Tangent bounds for a 2D quantum dot with 12 electrons (7 up, 5 down) at coupling 8

In the 2D continuum and in oscillator units, 12 electrons (7 up, 5 down) have H = Σ (pᵢ² + rᵢ²)/2 + Σ 8/rᵢⱼ, with 66 pairs. Bound the lowest energy E.

Final and intermediate bounds are rounded outwards (lower ones down, upper ones up), with their coefficients rounded in the safe direction. Gaps come from the printed bounds.

1. No repulsion. The shells hold 1, 2, 3, 1 up and 1, 2, 2 down, with 17 quanta in all, so E ≥ 17 + 12 = 29.

2. One tangent. 1/r is convex in r², so 1/r ≥ 3/(2d) − r²/(2d³) for any d > 0, which leaves a solvable oscillator. The sum of rᵢⱼ² is the particle number times the sum of squared distances from the centre of mass, so only the relative modes soften, to a frequency Ω. Here Ω² = 1 − 96/d³ and the constant is 792/d. Filling shells, the relative modes give at least 28Ω. At and near the optimized d:
d = 4.7: Ω = √(1 − 96/4.7³) ≥ 0.2744 and E ≥ 1 + 28·0.2744 + 792/4.7 ≥ 177.1
d = 5.8: Ω = √(1 − 96/5.8³) ≥ 0.7127 and E ≥ 1 + 28·0.7127 + 792/5.8 ≥ 157.5

3. A determinant. Fill the unit oscillator's orbitals, labelled by right and left circular quanta: (0,0) (1,0) (0,1) (2,0) (1,1) (0,2) (3,0) for spin up; (0,0) (1,0) (0,1) (2,0) (0,2) for spin down. The pair distribution follows from the form factors ⟨a|e^(ik·r)|b⟩, quoted without e^(−x/2), where x = k²/2. Each mode contributes the Laguerre polynomial Lₙ(y) on the diagonal, and the squared modulus (m!/n!)y^(n−m)[Lₘ^(n−m)(y)]² between m < n quanta, with y = x/2.
The diagonal form factors sum to 12 − 17x/2 + 9x²/8 − x³/48, whose square is 144 − 204x + 397x²/4 − 157x³/8 + 311x⁴/192 − 3x⁵/64 + x⁶/2304.
Exchange removes the sum of all squared moduli, 7 + 19x²/4 − x³ + 47x⁴/192 + x⁵/192 + x⁶/2304 (spin up) and 5 + 2x² + x⁴/16 (spin down).
Halving the rest, Σ⟨e^(ik·rᵢⱼ)⟩ = (66 − 102x + 185x²/4 − 149x³/16 + 21x⁴/32 − 5x⁵/192)e^(−x). By Fourier transformation, xʲe^(−x) adds to ⟨rˢ⟩ the Gaussian's value times (−s/2)(1 − s/2)…(j − 1 − s/2).
In Σ⟨1/rᵢⱼ⟩ the powers of x count as 1, 1/2, 3/4, 15/8, … times √(π/2), which gives (66 − 51 + 555/16 − 2235/128 + 2205/512 − 1575/2048)·√(π/2) ≤ 44.824.
No particle can lose a quantum, so the centre of mass is in its ground state, and the relative motion has the oscillator energy 17 + 11 = 28, half of it kinetic.

4. The upper bound. Stretching only the relative coordinates by t gives ⟨H⟩ ≤ 1 + 14/t² + 14t² + 358.60/t. At t = 2.4, E ≤ 233.5.

Result: 177.1 ≤ E ≤ 233.5. The gap is 27.6% of the trial energy's rise above step 1, 204.5. The trial state's pairs have an rms distance of 2.4·√(12·28/66) ≈ 5.42 and a mean 1/r of 0.283, where step 2's tangent at d = 4.7 credits them with 0.178.

The single tangent and the same determinant at other couplings, with gaps relative to the upper bound's rise above 29:
Coupling 1.6: 68.84 ≤ 1 + 28·√(1 − 19.2/3³) + 158.4/3 ≤ E ≤ 1 + 14(1.48² + 1/1.48²) + 71.7184/1.48 ≤ 86.52, a gap of 30.7%
Coupling 4.8: 128.65 ≤ 1 + 28·√(1 − 57.6/4³) + 475.2/4 ≤ E ≤ 1 + 14(2² + 1/2²) + 215.1552/2 ≤ 168.08, a gap of 28.4%
Coupling 12: 230.2 ≤ 1 + 28·√(1 − 144/5.3³) + 1188/5.3 ≤ E ≤ 1 + 14(2.7² + 1/2.7²) + 537.888/2.7 ≤ 304.2, a gap of 26.9%
Coupling 20: 321.4 ≤ 1 + 28·√(1 − 240/6.25³) + 1980/6.25 ≤ E ≤ 1 + 14(3.2² + 1/3.2²) + 896.48/3.2 ≤ 425.9, a gap of 26.3%
Coupling 40: 507.9 ≤ 1 + 28·√(1 − 480/7.85³) + 3960/7.85 ≤ E ≤ 1 + 14(4² + 1/4²) + 1792.96/4 ≤ 674.2, a gap of 25.8%